Where Temple's bound loses for ¹Σ⁺, ³Σ⁺ and ³Π in BHeH⁶⁺ (line, R = 1 bohr)

Two electrons move in the continuum around fixed nuclei: B, H and He lie on a line in that order, with spacing R, where R = 1. In atomic units Ĥ = h₁ + h₂ + 1/r₁₂, with h = −∇²/2 − 5/r_B − 1/r_H − 2/r_He. Energies omit the nuclear repulsion, 2/1 + 5/1 + 10/2 = 12. The point group is C∞v, of whose rotations about the z axis only multiples of 45° are used to sort the states. In each of the sectors ¹Σ⁺ (totally symmetric), ³Σ⁺ and ³Π (transforming like x), the levels are E₀ ≤ E₁ ≤ …, with each multiplet counted once. How is a trial function's residual spread over kinetic energy, and what does weighting it gain?

Bounds are rounded outwards (lower ones and ρ down, upper ones up), and gaps and percentages come from the printed numbers. Gaps, w and w·m are rounded up, and shares of ‖r‖² down.

Certified lower bounds on the levels of h include −14.513 (1σ), −6.401 (2σ), −4.959 (1π), −4.904 (3σ), −4.515 (4σ), −3.314 (2π) and −2.544 (3π). Their sums bound the levels of Ĥ, as the repulsion is positive. Bazley's projection, 1/r₁₂ ≥ (Q r₁₂ Q)⁻¹ with Q spanned by the pairs of 38 orbitals, restores part of it:

sector | some low configurations without repulsion | Bazley's E₀ ≥ | Bazley's E₁ ≥
¹Σ⁺ | (1σ)² −29.026, 1σ 2σ −20.914, 1σ 3σ −19.417 | −26.347 | −20.015
³Σ⁺ | 1σ 2σ −20.914, 1σ 3σ −19.417, 1σ 4σ −19.028 | −20.073 | −18.645
³Π | 1σ 1π −19.472, 1σ 2π −17.827, 1σ 3π −17.057 | −18.404 | −17.188

For a normalized ψ of K symmetrized correlated Gaussians, λ = ⟨Ĥ⟩ is an upper bound and r = (Ĥ − λ)ψ is the residual. If λ < ρ ≤ E₁, then (Ĥ − E₀)(Ĥ − ρ) ≥ 0, which gives Temple's E₀ ≥ λ − ‖r‖²/(ρ − λ). Even with half its kinetic energy, h is certified to stay above −30. So with T the electrons' kinetic energy and any s > 0, Ĥ + c ≥ (T + s)/2 for c = 60 + s/2. Dividing the product by Ĥ + c discounts the residual's short wavelengths, and gives the weighted bound E₀ ≥ λ − μ(ρ + c)/(ρ − λ) for a certified μ ≥ 2⟨r|(T + s)⁻¹|r⟩. Both norms are rounded up far enough to cover the rounding of λ.

Both norms come from m(t) = ⟨r|exp(−tT)|r⟩, in which kinetic energies above about 1/t are damped: ‖r‖² = m(0), and μ must be at least 2∫exp(−st)m(t)dt over t > 0. That integrand is convex, so trapezoids overestimate it, and any μ ≥ Σ w·m will do. The weight w is exp(−st) times the lengths of the intervals beside t, with 2/s for the unbounded one. Each sector's first table has m for several bases, and that sum for the largest, all rounded up. Its second compares some smaller bases' gaps with their error, estimated by the height δ of their λ above the best one.

¹Σ⁺ has ρ = −20.015, s = 20 and c = 70:

t | m, K = 8 | m, K = 32 | m, K = 128 | w | w·m
0 | 97.9 | 17.3 | 3.18 | 5.00×10⁻⁸ | 1.59×10⁻⁷
5×10⁻⁸ | not computed | not computed | 0.761 | 2.00×10⁻⁷ | 1.53×10⁻⁷
2×10⁻⁷ | not computed | not computed | 0.169 | 9.50×10⁻⁷ | 1.61×10⁻⁷
1×10⁻⁶ | not computed | 5.89 | 0.0242 | 4.80×10⁻⁶ | 1.17×10⁻⁷
5×10⁻⁶ | not computed | 1.87 | 0.00632 | 1.90×10⁻⁵ | 1.21×10⁻⁷
2×10⁻⁵ | 44.4 | 0.673 | 0.00204 | 9.50×10⁻⁵ | 1.94×10⁻⁷
0.0001 | 15.4 | 0.177 | 0.000571 | 0.000480 | 2.75×10⁻⁷
0.0005 | 3.29 | 0.0403 | 0.000150 | 0.00189 | 2.84×10⁻⁷
0.002 | 0.909 | 0.0108 | 4.28×10⁻⁵ | 0.00913 | 3.91×10⁻⁷
0.01 | 0.166 | 0.00230 | 7.26×10⁻⁶ | 0.0393 | 2.86×10⁻⁷
0.05 | 0.0361 | 0.000348 | 8.08×10⁻⁷ | 0.0516 | 4.17×10⁻⁸

The sum is at most 2.19×10⁻⁶. With μ = 2.19×10⁻⁶ and λ = −26.0564262 the gap is 2.19×10⁻⁶·49.985/6.0414262 ≤ 0.0000182, against Temple's 3.18/6.0414262 ≤ 0.527. So E₀ ∈ [−26.0564444, −26.0564262].

K | λ | δ | ‖r‖² | μ | Temple gap/δ | weighted gap/δ
2 | −25.523 | 0.533 | 299 | 1.11 | 102 | 19
4 | −25.918 | 0.138 | 207 | 0.297 | 254 | 18
8 | −26.039 | 0.0174 | 97.9 | 0.0366 | 934 | 17
16 | −26.0538 | 0.00263 | 46.3 | 0.00621 | 2915 | 20
32 | −26.05621 | 0.000216 | 17.3 | 0.000514 | 13258 | 20

³Σ⁺ has ρ = −18.645, s = 20 and c = 70:

t | m, K = 16 | m, K = 64 | m, K = 256 | w | w·m
0 | 49.1 | 11.9 | 2.62 | 2.00×10⁻⁷ | 5.24×10⁻⁷
2×10⁻⁷ | not computed | not computed | 0.361 | 1.00×10⁻⁶ | 3.61×10⁻⁷
1×10⁻⁶ | not computed | not computed | 0.0797 | 4.80×10⁻⁶ | 3.83×10⁻⁷
5×10⁻⁶ | not computed | 1.86 | 0.0187 | 1.90×10⁻⁵ | 3.56×10⁻⁷
2×10⁻⁵ | not computed | 0.802 | 0.00663 | 9.50×10⁻⁵ | 6.30×10⁻⁷
0.0001 | 8.23 | 0.269 | 0.00225 | 0.000480 | 1.08×10⁻⁶
0.0005 | 3.64 | 0.0711 | 0.000767 | 0.00189 | 1.45×10⁻⁶
0.002 | 1.33 | 0.0206 | 0.000266 | 0.00913 | 2.43×10⁻⁶
0.01 | 0.296 | 0.00440 | 5.76×10⁻⁵ | 0.0393 | 2.27×10⁻⁶
0.05 | 0.0446 | 0.000578 | 7.07×10⁻⁶ | 0.0516 | 3.65×10⁻⁷

The sum is at most 9.85×10⁻⁶. With μ = 9.85×10⁻⁶ and λ = −20.061411 the gap is 9.85×10⁻⁶·51.355/1.416411 ≤ 0.000358, against Temple's 2.62/1.416411 ≤ 1.85. So E₀ ∈ [−20.061769, −20.061411].

K | λ | δ | ‖r‖² | μ | Temple gap/δ | weighted gap/δ
2 | −19.396 | 0.665 | 185 | 0.867 | 370 | 89
4 | −19.772 | 0.289 | 132 | 0.308 | 405 | 49
8 | −19.953 | 0.108 | 99.5 | 0.147 | 704 | 53
16 | −20.037 | 0.0244 | 49.1 | 0.0419 | 1446 | 63

³Π has ρ = −17.188, s = 20 and c = 70 (its Gaussians also reach ³Φ, which Bazley's bound puts above −16.013):

t | m, K = 16 | m, K = 64 | m, K = 256 | w | w·m
0 | 35.2 | 8.26 | 2.85 | 2.00×10⁻⁷ | 5.70×10⁻⁷
2×10⁻⁷ | not computed | not computed | 0.462 | 1.00×10⁻⁶ | 4.62×10⁻⁷
1×10⁻⁶ | not computed | not computed | 0.0793 | 4.80×10⁻⁶ | 3.81×10⁻⁷
5×10⁻⁶ | not computed | 0.622 | 0.0228 | 1.90×10⁻⁵ | 4.34×10⁻⁷
2×10⁻⁵ | 9.60 | 0.228 | 0.00878 | 9.50×10⁻⁵ | 8.35×10⁻⁷
0.0001 | 2.75 | 0.0629 | 0.00303 | 0.000480 | 1.46×10⁻⁶
0.0005 | 0.829 | 0.0203 | 0.00103 | 0.00189 | 1.95×10⁻⁶
0.002 | 0.270 | 0.00724 | 0.000394 | 0.00913 | 3.60×10⁻⁶
0.01 | 0.0747 | 0.00167 | 0.000114 | 0.0393 | 4.49×10⁻⁶
0.05 | 0.0163 | 0.000248 | 2.02×10⁻⁵ | 0.0516 | 1.05×10⁻⁶

The sum is at most 1.53×10⁻⁵. With μ = 1.53×10⁻⁵ and λ = −18.377806 the gap is 1.53×10⁻⁵·52.812/1.189806 ≤ 0.000680, against Temple's 2.85/1.189806 ≤ 2.40. So E₀ ∈ [−18.378486, −18.377806].

K | λ | δ | ‖r‖² | μ | Temple gap/δ | weighted gap/δ
2 | −17.837 | 0.541 | 176 | 0.799 | 501 | 120
4 | −18.226 | 0.152 | 127 | 0.233 | 805 | 78
8 | −18.337 | 0.0408 | 66.8 | 0.0570 | 1425 | 64

At most 2.72 m(t) of ‖r‖² can lie at kinetic energies T < 1/t, so the rest lies higher. That share is shown for the largest basis, using a lower bound on its ‖r‖². The table also gives the factors by which the error and the two norms fall as K grows, and the enclosure's width relative to the ionization energy (the ion's ground energy, from a separate trial function, less this level's upper bound: −14.509 + 26.056 = 11.547 for ¹Σ⁺, −14.509 + 20.061 = 5.552 for ³Σ⁺, −14.509 + 18.377 = 3.868 for ³Π).

sector | share of ‖r‖² | K | δ falls by | μ by | ‖r‖² by | width | seconds for the largest basis
¹Σ⁺ | 1 − 2.72·0.169/3.17 ≥ 85% at T > 5000000 | 8 → 32 | 81 | 71 | 5.7 | 0.00016% | 14
³Σ⁺ | 1 − 2.72·0.0797/2.61 ≥ 91% at T > 1000000 | 4 → 16 | 12 | 7.4 | 2.7 | 0.0064% | 42
³Π | 1 − 2.72·0.0793/2.84 ≥ 92% at T > 1000000 | 2 → 8 | 13 | 14 | 2.6 | 0.018% | 64